Four strictly correlated electrons in a dot of 12 squares

In the continuous plane, the density ρ is constant on unit squares, listed with their lowest corners: A (1,0) 0.3, B (2,0) 0.4, C (3,0) 0.5, D (4,0) 0.6, E (0,1) 0.2, F (1,1) 0.2, G (2,1) 0.3, H (3,1) 0.4, J (1,2) 0.2, K (2,2) 0.3, L (3,2) 0.3, M (3,3) 0.3. Pairs at distance d repel with w = 1/d. V is the least mean repulsion of any plan, a joint distribution of the 4 positions with density ρ.

Bounds on V are rounded outwards (lower ones down, upper ones up). Gaps come from the printed numbers.

With ∫rρ = (11.6, 5.6) and ∫r²ρ ≈ 50.667, the mean d² of a pair is at most (2/3)(50.667 − 165.92/4) ≈ 6.125, which would need a fixed centre of mass. As w is falling and convex in d², V ≥ 2.424.

A plan on cell centres becomes a continuous one, with the same distances, when all particles slide together across their cells. This one gives V ≤ 2.986:
probability | cells | d² | repulsion, rounded
0.1 | ACDK | 4, 9, 5, 1, 5, 8 | 0.5000 + 0.3333 + 0.4472 + 1.0000 + 0.4472 + 0.3536 = 3.0813
0.1 | ACGM | 4, 2, 13, 2, 9, 5 | 0.5000 + 0.7071 + 0.2774 + 0.7071 + 0.3333 + 0.4472 = 2.9721
0.1 | ADHK | 9, 5, 5, 2, 8, 2 | 0.3333 + 0.4472 + 0.4472 + 0.7071 + 0.3536 + 0.7071 = 2.9955
0.1 | BDFL | 4, 2, 5, 10, 5, 5 | 0.5000 + 0.7071 + 0.4472 + 0.3162 + 0.4472 + 0.4472 = 2.8649
0.1 | BDHJ | 4, 2, 5, 2, 13, 5 | 0.5000 + 0.7071 + 0.4472 + 0.7071 + 0.2774 + 0.4472 = 3.0860
0.1 | BDHK | 4, 2, 4, 2, 8, 2 | 0.5000 + 0.7071 + 0.5000 + 0.7071 + 0.3536 + 0.7071 = 3.4749
0.1 | BDJL | 4, 5, 5, 13, 5, 4 | 0.5000 + 0.4472 + 0.4472 + 0.2774 + 0.4472 + 0.5000 = 2.6190
0.1 | CEGL | 10, 2, 4, 4, 10, 2 | 0.3162 + 0.7071 + 0.5000 + 0.5000 + 0.3162 + 0.7071 = 3.0466
0.1 | CEGM | 10, 2, 9, 4, 13, 5 | 0.3162 + 0.7071 + 0.3333 + 0.5000 + 0.2774 + 0.4472 = 2.5812
0.1 | CFHM | 5, 1, 9, 4, 8, 4 | 0.4472 + 1.0000 + 0.3333 + 0.5000 + 0.3536 + 0.5000 = 3.1341

For a lower bound, take any plan and round each coordinate up or down at random, independently and without bias, to a mesh of spacing h. That adds a variance of h²/6 on average, so if w″ ≤ κ the repulsion rises by at most κh²/6 for each pair and axis, or 2κh² in all. Lowering 1/d to (3c² − d²)/(2c³) for d < c makes κ = 2/c³. Whatever the plan, each cell's weight goes equally to its corners, giving node occupations m. So for any potential u on the nodes, the rounded plan costs at least the mesh bound, Σmu + min(repulsion − Σu), minimized over all their configurations. For h = 1 and c = 2.3, with an optimal u rounded:
y = 0, x = 1, 2, 3, 4, 5: m = 0.075, 0.175, 0.225, 0.275, 0.15; u = 0.159, 0.437, 0.536, 0.432, 0.167
y = 1, x = 0, 1, 2, 3, 4, 5: m = 0.05, 0.175, 0.3, 0.4, 0.375, 0.15; u = 0.007, 0.324, 0.627, 0.758, 0.604, 0.294
y = 2, x = 0, 1, 2, 3, 4: m = 0.05, 0.15, 0.25, 0.325, 0.175; u = 0, 0.308, 0.599, 0.693, 0.562
y = 3, x = 1, 2, 3, 4: m = 0.05, 0.125, 0.225, 0.15; u = 0.122, 0.346, 0.422, 0.292
y = 4, x = 3, 4: m = 0.075, 0.075; u = 0.078, 0.029
Rounded down, Σmu is 1.8874 and the minimum is 0.5946, with particles at (1, 1), (4, 1), (4, 1) and (2, 3).

Finer meshes, with upper bounds from sliding plans across cells of side h (the best of which stands for V in gap/V), give
h | nodes | c | mesh bound | 2κh², rounded up | V ≥ | V ≤ | gap/V | time
1 | 22 | 2.3 | 2.482 | 0.329 | 2.153 | 2.986 | 30% | 0.05 s
1/2 | 67 | 1.9 | 2.667 | 0.146 | 2.521 | 2.819 | 11% | 0.9 s
1/3 | 136 | 1.8 | 2.708 | 0.077 | 2.631 | 2.790 | 5.7% | 13 s

Averages over the finest plan (uncertified):
one electron in | the others' centre | nearest neighbour
A, around (1.5, 0.5) | (3.4, 1.6) | 1.9
B, around (2.5, 0.5) | (3.0, 1.7) | 1.7
C, around (3.5, 0.5) | (2.7, 1.7) | 1.6
D, around (4.5, 0.5) | (2.4, 1.6) | 1.7
E, around (0.5, 1.5) | (3.4, 1.3) | 2.3
F, around (1.5, 1.5) | (3.6, 1.4) | 1.9
G, around (2.5, 1.5) | (3.0, 1.5) | 1.6
H, around (3.5, 1.5) | (2.8, 1.4) | 1.6
J, around (1.5, 2.5) | (3.3, 1.0) | 1.9
K, around (2.5, 2.5) | (3.1, 0.8) | 1.8
L, around (3.5, 2.5) | (2.6, 1.0) | 1.8
M, around (3.5, 3.5) | (2.8, 1.0) | 2.2